10 + 7 unequal charges on the sphere S³ with the Yukawa repulsion exp(−2r)/r

17 classical particles lie on the unit sphere in ℝ⁴: 10 of kind A with charge q = 1 and 7 of kind B with charge q = 3. A pair at chord distance r has the energy qq′ times exp(−2r)/r. Enclose the lowest total energy E₀.

Bounds are rounded outwards (lower ones down, upper ones up). Unless stated otherwise, gaps come from the printed bounds, and shares of the gap are rounded so that they add up.

Write exp(−2r)/r as f(t), with t = x·y = 1 − r²/2. The zonal polynomials of S³ are P₁ = t, P₂ = (4t² − 1)/3, P₃ = 2t³ − t, P₄ = (16t⁴ − 12t² + 1)/5, … By the addition theorem, Σ_ij z_i z_j P_k(t_ij) ≥ 0 for any weights z.

First take z = q. Then any h = Σ c_k P_k ≤ f with c₁, c₂, … ≥ 0 gives E₀ ≥ [961c₀ − 73h(1)]/2, as Σq = 31 and Σq² = 73. That is the Delsarte–Yudin problem for M = 961/73 ≈ 13.164 equal particles. If their low multipoles vanished, a particle's partners would have Σ t^j = M⟨t^j⟩ − 1, with the uniform average ⟨t^j⟩, that is −1, 2.2911, −1, 0.6455, … The best h of degree m touches f at the nodes t of their Gauss or Radau rule, with weights w, and proves 36.5 Σ w f. The table uses the unrounded t and w.
m | t (w) | f(t) | lower bound
1 | −0.082 (12.16) | 0.03585 | 15.91
2 | −1 (2.16), 0.116 (10.01) | 0.009158, 0.05260 | 19.93
3 | −0.622 (4.67), 0.254 (7.49) | 0.01514, 0.07120 | 22.05

A single h touches f at the same t for all pairs, whatever their charges. Instead give pairs of the kinds a and b their own h_ab = c_ab + Σ G_k[a, b] P_k ≤ f. If the matrices G_k are positive semidefinite, each multipole term T_k = ½ Σ_ij q_i q_j G_k[a_i, a_j] P_k(t_ij) is nonnegative, and E is a constant plus Σ_pairs qq′(f − h_ab) + Σ T_k. A certificate of degree 4, checked in interval arithmetic, is
h_AA = 0.08485 + 0.1761 P₁ + 0.1721 P₂ + 0.1165 P₃ + 0.0448 P₄
h_AB = 0.07627 + 0.1413 P₁ + 0.1174 P₂ + 0.059 P₃ + 0.0122 P₄
h_BB = 0.06755 + 0.1134 P₁ + 0.0801 P₂ + 0.0299 P₃ + 0.0034 P₄
The G_k pass an exact positivity test, with determinants 4.1×10⁻⁶, 2.5×10⁻⁶, 2.4×10⁻⁶, 3.5×10⁻⁶. The constant is qq′c_ab for each pair, less ½q² Σ_k G_k[a, a] for each particle:
E₀ ≥ 45 × 0.08485 + 210 × 0.07627 + 189 × 0.06755 − 5 × 0.5095 − 31.5 × 0.2268 = 22.9102.

Semidefinite programs give the best certificates. The middle columns are the dual optimum's nearest shell with at least 0.05 partners, as t (partners), and are uncertified.
degree | A around A | A around B | B around B | lower bound | seconds
1 | 0.006 (9) | −0.059 (10) | −0.128 (6) | 15.99 | 0.07
2 | 0.255 (8.02) | 0.152 (7.68) | 0.038 (5.26) | 20.15 | 0.1
4 | 0.539 (3.45) | 0.327 (6.09) | 0.115 (4.09) | 22.923 | 0.2
5 | 0.522 (3.91) | 0.341 (5.48) | 0.124 (4.23) | 22.989 | 0.2
9 | 0.52 (3.48) | 0.34 (5.87) | 0.137 (3.85) | 23.006 | 0.3
16 | 0.52 (3.48) | 0.34 (5.87) | 0.137 (3.85) | 23.006 | 0.6

The best of 800 numerical descents has its nearest pairs in these ranges (up to four in a row).
pairs | t (partners) | energy of all such pairs
A around A | 0.62 to 0.53 (2.6), 0.46 (0.4), 0.37 to 0.31 (1.2), 0.1 (0.2) | 3.6350
A around B | 0.4 to 0.31 (4.29), 0.22 (0.57), 0.16 (0.14), −0.18 (0.57) | 11.3289
B around B | 0.18 to 0.13 (3.71), 0.02 (0.57), −0.69 to −0.7 (1.71) | 8.2064
So 23.006 ≤ E₀ ≤ 23.171. Relative to the upper bound, the gap is 4.8% with a single h of degree 3, and with matrices 31% at degree 1, 13% at 2, 1.1% at 4, 0.79% at 5, 0.71% at 9 and 0.71% at 16.

From unrounded values, the last gap comes from f − h on AB pairs (25%), f − h on AA pairs (20%), T₅ (17%), T₄ (12%) and other terms, each no larger (26% in all). In the degree-16 certificate, the top eigenvectors of G₁, G₂, …, times the charges, weight a B 2.35, 1.96, 1.4, 0.64, −0.43, −1.94 times as much as an A, against the charge ratio 3.